Moment hierarchy for the spin-3/2 Heisenberg model on the square-kagome lattice with centred triangles, J = (1, 1, 1, 1)

Spins 3/2 sit on the infinite square-kagome lattice with centred triangles. Its 2D cell has ten sites (A1, A2, B1 to B4, C1 to C4), and B3(0,−1) is B3 shifted by (0,−1) cells. Each cell's 24 bonds form four symmetry classes:
class 1, J₁ = 1: A1–B1, A1–B2, A1–B3(0,−1), A1–B4(0,−1), A2–B1(1,0), A2–B2, A2–B3, A2–B4(1,0) (making a connected net)
class 2, J₂ = 1: B1–B2, B1–B4, B2–B3, B3–B4 (making squares)
class 3, J₃ = 1: A1–C1, A1–C2(0,−1), A2–C3(1,0), A2–C4 (spokes, making three-site paths)
class 4, J₄ = 1: B1–C1, B1–C3, B2–C1, B2–C4, B3–C2, B3–C4, B4–C2, B4–C3 (spokes, making octagons)
H = Σ J Sᵢ·Sⱼ counts each bond once, with ħ = 1. Bound the ground-state energy per site, e.

Bounds and proved ranges are rounded outwards (lower ends down, upper ends up), and a tiny safety margin can shift even round values. Gaps and percentages come from the printed numbers.

Let c₁, c₂, c₃, c₄ be the means of ⟨S·S⟩ over each class. Then e = 0.8 c₁ + 0.4 c₂ + 0.4 c₃ + 0.8 c₄. Squares give a first bound. Their four-spin terms cancel by S×S = iS, and an unbonded pair is given its extreme S·S.
Let S be C1's spin, and L₃ the spin of A1 and L₄ the sum over B1, B2. For U = −0.2 S + 0.8 L₃ + 0.8 L₄ + iS×(L₃ + L₄) and V = 3.7 + S·(L₃ + L₄),
  0 ≤ U†·U + V² = 13.84 + 8.08 S·L₃ + 8.08 S·L₄ + 4.39 L₃² + 8.78 L₃·L₄ + 4.39 L₄².
On average S·L₃ = c₃, S·L₄ = 2c₄, L₃² = 3.75, L₃·L₄ = 2c₁ and L₄² = 7.5 + 2c₂, so 17.56 c₁ + 8.78 c₂ + 8.08 c₃ + 16.16 c₄ ≥ −63.2275.
At the same site, for U = −12.5 S − 11.5 L₃ − 11.5 L₄ + iS×(L₃ + L₄) and V = 3.7 + S·(L₃ + L₄),
  0 ≤ U†·U + V² = 599.6275 + 295.9 S·L₃ + 295.9 S·L₄ + 136L₃² + 272L₃·L₄ + 136L₄².
On average S·L₃ = c₃, S·L₄ = 2c₄, L₃² = 3.75, L₃·L₄ = 2c₁ and L₄² = 7.5 + 2c₂, so 544c₁ + 272c₂ + 295.9 c₃ + 591.8 c₄ ≥ −2129.6275.
Multiplying by 0.02389 and 1749/2500000 and adding gives e ≥ −3.0004 + R, with the remainder R = −0.0001 c₁ − 0.00005 c₂ − 0.00005 c₃ − 0.00009 c₄ (rounded away from zero). Since c₁ ≤ 9/4, c₂ ≤ 9/4, c₃ ≤ 9/4 and c₄ ≤ 9/4, R ≥ −0.00066. So e ≥ −3.0011.

Any state bounds e from above. These repeat a unit along the given cell vectors, perhaps with commuting or disjoint gates on top, so that interval arithmetic can evaluate them on the infinite lattice.
optimized unit | repeated by | e ≤
ten unentangled spins | (1,0) (0,1) | −1.8 + 10⁻⁶
ten spins with 24 commuting gates exp(−iθSᶻSᶻ), one a bond, in local axes | (1,0) (0,1) | −2.2672
two 8-site, one 3-site and one 1-site cluster | (1,0) (0,2) | −2.3002
two 8-site, one 3-site and one 1-site cluster joined by seven 2-site gates | (1,0) (0,2) | −2.3882

The matrix ⟨P†Q⟩ over any list of operators is positive semidefinite in every state. A ground state averaged over symmetries keeps its energy, so entries can be equated under translations and 8 point operations, and many vanish or coincide by spin symmetries and time reversal. Optimizing over the remaining entries, or moments, is a semidefinite program, whose dual certificate is verified in interval arithmetic. Lists are centred on A1, B1 and C1, with 1 included, and reach is the sum of an operator's sites' distances from the centre, in bonds. For example, with A1, B1, C1 as sites 0 to 2, the matrix's real part, summed over components, includes
P \ Q | S₀ | S₁ | S₂ | iS₀×S₁ | iS₀×S₂
S₀ | 15/4 | c₁ | c₃ | −c₁ | −c₃
S₁ | c₁ | 15/4 | c₄ | c₁ | 0
S₂ | c₃ | c₄ | 15/4 | 0 | c₃
iS₀×S₁ | −c₁ | c₁ | 0 | 225/16 − c₁ − ⟨(S₀·S₁)²⟩ | (15/4)c₄ − Re⟨(S₀·S₁)(S₀·S₂)⟩
iS₀×S₂ | −c₃ | 0 | c₃ | (15/4)c₄ − Re⟨(S₀·S₁)(S₀·S₂)⟩ | 225/16 − c₃ − ⟨(S₀·S₂)²⟩

rung | operators added (how many at each centre) | moments | e ≥ | relative gap to −2.3882 | uncertified c₁, c₂, c₃, c₄ | seconds
1 | Sᵢ to reach 1 (7+7+4) | 14 | −3.0001 | 26% | −1.25, −1.25, −1.25, −1.25 | <0.1
2 | Sᵢ to reach 2 (19+18+13) | 48 | −3.0001 | 26% | −1.31, −1.12, −1.12, −1.31 | <0.1
3 | Sᵢ·Sⱼ on bonds to reach 3 (24+24+15) | 160 | −3.0001 | 26% | −1.19, −1.37, −1.37, −1.19 | <0.1
4 | Sᵢ×Sⱼ on bonds to reach 4 (38+36+25) | 481 | −2.6769 | 12% | −0.85, −1.01, −1.41, −1.29 | 0.2
5 | rank-2 SᵢSⱼ on bonds to reach 3 (24+24+15) | 481 | −2.6769 | 12% | −0.85, −1.01, −1.41, −1.29 | 0.3
6 | products of spins two steps apart to reach 2 (63+60+27) | 1179 | −2.6631 | 12% | −0.84, −1.02, −1.43, −1.27 | 1
7 | three-spin products to reach 2 (60+60+12) | 1399 | −2.6289 | 10% | −0.90, −1.01, −1.33, −1.22 | 2
8 | Sᵢ×Sⱼ on bonds to reach 7 (102+106+80); three-spin products to reach 3 (116+116+52) | 4490 | −2.5801 | 8.0% | −0.76, −1.19, −1.45, −1.14 | 37
Rank 2 is the symmetric traceless part of the tensor product, and pairs two steps apart get all three products. Three-spin products live on connected triples, as Sᵢ(Sⱼ·Sₖ) and Sᵢ·(Sⱼ×Sₖ).

Starting from rung 7's −2.6289, each group of operators is either dropped or extended by one shell, and the extensions' gains were used to choose rung 8:
operators | e ≥ if dropped | next reach (how many) | moments | e ≥ if extended
Sᵢ | −2.6531 | 3 (35+36+27) | 1805 | −2.6286
Sᵢ·Sⱼ on bonds | −2.6410 | 4 (38+36+25) | 1570 | −2.6274
Sᵢ×Sⱼ on bonds | −2.6650 | 5 (58+54+41) | 1958 | −2.5905
rank-2 SᵢSⱼ on bonds | −2.6289 | 4 (38+36+25) | 1570 | −2.6289
products of spins two steps apart | −2.6349 | 3 (135+144+81) | 2439 | −2.6254
three-spin products | −2.6631 | 3 (116+116+52) | 2575 | −2.5814
Dropping Sᵢ×Sⱼ on bonds costs most, 0.0361 or 15% of that rung's gap. Of the extensions that were run, that of three-spin products gains most, 0.0475 or 20% of that rung's gap.

Rung 8 raises the −3.0011 worked out above to −2.5801, with a separate certificate that isn't printed. So −2.5801 ≤ e ≤ −2.3882, which is 0.5882 to 0.7801 below the unentangled state's −1.8. Diagonalizing 10 sites with periods (1,0) (0,1) gives an uncertified −2.4995. Minimizing and maximizing a mean under rung 7 and e ≤ −2.3882 bounds it too.
symmetry-averaged mean | rung 8, uncertified | best trial state | proved range
c₁ | −0.763 | −0.708 | −2.537 to 0.641
c₂ | −1.191 | −1.228 | −3.001 to 2.138
c₃ | −1.446 | −1.489 | not run
c₄ | −1.143 | −0.919 | −2.771 to 0.347
S·S on A1–C3 (2 steps) | 0.367 | not run | −2.423 to 2.220
S·S on A1–B3 (2 steps) | 0.139 | not run | −2.266 to 1.719
S·S on A1–C2 (3 steps) | 0.152 | not run | ≥ −3.325
S·S on A1–C3(1,0) (3 steps) | 0.038 | not run | not run
S·S on A1–A1(1,0) (4 steps) | −0.012 | not run | not run

At other values of the spin S, rung 7 and a state with commuting gates, its repeating unit and angles chosen afresh for each row, give these bounds, beside the rung's uncertified means, all divided by S²:
S | e/S² ≥ | e/S² ≤ | relative gap | c₁ | c₂ | c₃ | c₄ | S·S on A1–C3
1/2 | −1.8446 | −1.5140 | 22% | −0.57 | −0.64 | −0.98 | −0.92 | 0.15
1 | −1.3471 | −1.1189 | 20% | −0.43 | −0.49 | −0.70 | −0.66 | 0.15
2 | −1.0778 | −0.9537 | 13% | −0.38 | −0.43 | −0.54 | −0.49 | 0.13
5/2 | −1.0231 | −0.9220 | 11% | −0.37 | −0.42 | −0.50 | −0.45 | 0.13
3 | −0.9864 | −0.9011 | 9.5% | −0.36 | −0.41 | −0.48 | −0.43 | 0.13